Three lower bounds compared for a sum of exponentials

(a) A particle in three dimensions has H = −∇² + V with V = −36e^(−r) + 2e^(−3r) (ħ²/2m = 1). E₀ is its lowest energy. Bound E₀ by a solvable potential, by a factorization and by Temple's inequality.
(b) As in (a), with V = −36e^(−r) + 10e^(−3r).

Bounds are rounded outwards (lower ones down, upper ones up), and energy variances are rounded up. Gaps, percentages and ratios of misses come from the rounded numbers as printed.

(a) The ground state has no node, so work among s states. On u = rψ, with u(0) = 0, H acts as −u″ + Vu. Put z = 1 − e^(−r) ∈ (0, 1), so that z′ = 1 − z and V = −34 + 30z + 6z² − 2z³.

The Hulthén potential V₀ = −5/z has levels eₙ = −(5 + (n + 1)²)²/(2n + 2)² while (n + 1)² < 5, and a continuum from −5. Since
  z(V − V₀ + 218/25) = 5 − 632z/25 + 30z² + 6z³ − 2z⁴ = (z − 2/5)²[z(22/5 − 2z) + 6374/325] + (4624/325)(z − 123/340)² ≥ 0
min–max gives E₀ ≥ −9 − 218/25 = −443/25.

For real W(r), integrating ‖u′ + Wu‖² by parts gives H = A†A + U, with A = d/dr + W and U = V + W′ − W² (it is enough to treat u that vanish near r = 0). As A†A ≥ 0, E₀ ≥ inf U, and a number lies under U if the difference can be written with no negative term. With W = a/z + bz + kz², U = −(a² + a)/z² + a/z − 2ab + b − 34 + (−2ak − b + 2k + 30)z + (−b² − 2k + 6)z² − (2bk + 2)z³ − k²z⁴, and inf U is largest near a = −0.909, b = 7.35 and k = −3.16. For W = −11/(12z) + 89z/12 − 13z²/4,
  W′ = 11/(12z²) − 11/(12z) + 89/12 − 167z/12 + 13z²/2 and W² = 121/(144z²) − 979/72 + 143z/24 + 7921z²/144 − 1157z³/24 + 169z⁴/16
  U = 11/(144z²) − 11/(12z) − 935/72 + 81z/8 − 6121z²/144 + 1109z³/24 − 169z⁴/16
  z²(U + 11563/768) = 11/144 − 11z/12 + 4769z²/2304 + 81z³/8 − 6121z⁴/144 + 1109z⁵/24 − 169z⁶/16 = (z − 1/6)²[(z − 1/2)²[z(257/8 − 169z/16) + 89/32] + 4(z − 203/288)² + 725/20736] + 7/7776 ≥ 0
so E₀ ≥ −11563/768 > −15.06.

Let E₁ be the bottom of the rest of the spectrum in this sector. The Hulthén potential V₀ = −11/z has levels eₙ = −(11 + (n + 1)²)²/(2n + 2)² while (n + 1)² < 11, and a continuum from −11. Since
  z(V − V₀ − 23/6) = 11 − 227z/6 + 30z² + 6z³ − 2z⁴ = (z − 1/2)²[z(4 − 2z) + 359/30] + (338/15)(z − 31/52)² ≥ 0
min–max gives E₁ ≥ −225/16 + 23/6 = −491/48 > −21/2. If E₁ ≥ ρ, then (H − E₀)(H − ρ) ≥ 0, so a state of mean energy η < ρ and variance σ² gives Temple's bounds η − σ²/(ρ − η) ≤ E₀ ≤ η.

For u = (1 + 4z)φ with φ = z e^(−5r/2), (H + 15)u = (−2/z + 131/4 − 127z + 126z² + 22z³ − 8z⁴)φ. Averaging over the normalized φ², ⟨zⁿ⁺¹⟩/⟨zⁿ⟩ = (n + 3)/(n + 8), so ⟨1/z²⟩ = 21, ⟨1/z⟩ = 7/2, ⟨z⟩ = 3/8, ⟨z²⟩ = 1/6, ⟨z³⟩ = 1/12, ⟨z⁴⟩ = 1/22, ⟨z⁵⟩ = 7/264, ⟨z⁶⟩ = 7/429, ⟨z⁷⟩ = 3/286 and ⟨z⁸⟩ = 1/143. Then
  ‖u‖² = ⟨1 + 8z + 16z²⟩ = 1 + 3 + 8/3 = 20/3
  (u, (H + 15)u) = ⟨−2/z + 99/4 + 4z − 382z² + 526z³ + 80z⁴ − 32z⁵⟩ = −7 + 99/4 + 3/2 − 191/3 + 263/6 + 40/11 − 28/33 = 97/44
  ‖(H + 15)u‖² = ⟨4/z² − 131/z + 25289/16 − 17645z/2 + 24294z² − 30531z³ + 9764z⁴ + 7576z⁵ − 1532z⁶ − 352z⁷ + 64z⁸⟩ = 84 − 917/2 + 25289/16 − 52935/16 + 4049 − 10177/4 + 4882/11 + 6629/33 − 10724/429 − 48/13 + 64/143 = 1657/88
so η = −15 + (97/44)/(20/3) = −12909/880 and σ² = (1657/88)/(20/3) − (291/880)² < 2.72. Thus E₀ ≥ −12909/880 − 2.72/(−21/2 + 12909/880) > −15.33.

So −15.06 ≤ E₀ ≤ −14.66, a gap of 2.7% of the binding energy. Numerically (uncertified) E₀ ≈ −14.773. On the same scale the lower bounds −17.72, −15.06 and −15.33 miss it by 20%, 1.9% and 3.8%, and the upper by 0.76%. Here the factorization comes 0.557/0.287 ≈ 1.9 times closer than Temple's inequality.

(b) Put z = 1 − e^(−r) ∈ (0, 1), so that z′ = 1 − z and V = −26 + 6z + 30z² − 10z³.

The Hulthén potential V₀ = −5/z has levels eₙ = −(5 + (n + 1)²)²/(2n + 2)² while (n + 1)² < 5, and a continuum from −5. Since
  z(V − V₀ + 29/4) = 5 − 75z/4 + 6z² + 30z³ − 10z⁴ = z(z − 1/2)²(20 − 10z) + (57/2)(z − 5/12)² + 5/96 ≥ 0
min–max gives E₀ ≥ −9 − 29/4 = −65/4.

With W = a/z + bz, U = −(a² + a)/z² + a/z − 2ab + b − 26 + (6 − b)z + (30 − b²)z² − 10z³, and inf U is largest near a = −0.793 and b = 4.54. For W = 9z/2 − 4/(5z),
  W′ = 4/(5z²) − 4/(5z) + 9/2 − 9z/2 and W² = 16/(25z²) − 36/5 + 81z²/4
  U = 4/(25z²) − 4/(5z) − 143/10 + 3z/2 + 39z²/4 − 10z³
  z²(U + 71/5) = 4/25 − 4z/5 − z²/10 + 3z³/2 + 39z⁴/4 − 10z⁵ = (z − 1/4)²[(1 − z)(3/4 + 21z/4 + 10z²) + 4/235] + (3267/3008)(z − 53/165)² ≥ 0
so E₀ ≥ −71/5 = −14.2.

The Hulthén potential V₀ = −9/z has levels eₙ = −(9 + (n + 1)²)²/(2n + 2)² while (n + 1)² < 9, and a continuum from −9. Since
  z(V − V₀ − 1) = 9 − 27z + 6z² + 30z³ − 10z⁴ = (z − 1/2)²[z(20 − 10z) + 4] + (49/2)(z − 4/7)² ≥ 0
min–max gives E₁ ≥ −169/16 + 1 = −153/16 > −29/3.

For u = (1 + 3z)φ with φ = z e^(−2r), (H + 13)u = (−1/z + 20 − 81z + 48z² + 80z³ − 30z⁴)φ. Averaging over the normalized φ², ⟨zⁿ⁺¹⟩/⟨zⁿ⟩ = (n + 3)/(n + 7), so ⟨1/z²⟩ = 15, ⟨1/z⟩ = 3, ⟨z⟩ = 3/7, ⟨z²⟩ = 3/14, ⟨z³⟩ = 5/42, ⟨z⁴⟩ = 1/14, ⟨z⁵⟩ = 1/22, ⟨z⁶⟩ = 1/33, ⟨z⁷⟩ = 3/143 and ⟨z⁸⟩ = 15/1001. Then
  ‖u‖² = ⟨1 + 6z + 9z²⟩ = 1 + 18/7 + 27/14 = 11/2
  (u, (H + 13)u) = ⟨−1/z + 17 − 21z − 195z² + 224z³ + 210z⁴ − 90z⁵⟩ = −3 + 17 − 9 − 585/14 + 80/3 + 15 − 45/11 = 365/462
  ‖(H + 13)u‖² = ⟨1/z² − 40/z + 562 − 3336z + 8321z² − 4516z³ − 11856z⁴ + 12540z⁵ + 3520z⁶ − 4800z⁷ + 900z⁸⟩ = 15 − 120 + 562 − 10008/7 + 24963/14 − 11290/21 − 5928/7 + 570 + 320/3 − 14400/143 + 13500/1001 = 92101/6006
so η = −13 + (365/462)/(11/2) = −32668/2541 and σ² = (92101/6006)/(11/2) − (365/2541)² < 2.77. Thus E₀ ≥ −32668/2541 − 2.77/(−29/3 + 32668/2541) > −13.73.

So −13.73 ≤ E₀ ≤ −12.85, a gap of 6.8% of the zero-point energy (12.9). Numerically (uncertified) E₀ ≈ −13.129. On the same scale the lower bounds −16.25, −14.20 and −13.73 miss it by 24%, 8.3% and 4.7%, and the upper by 2.2%. Here Temple's inequality comes 1.071/0.601 ≈ 1.8 times closer than the factorization.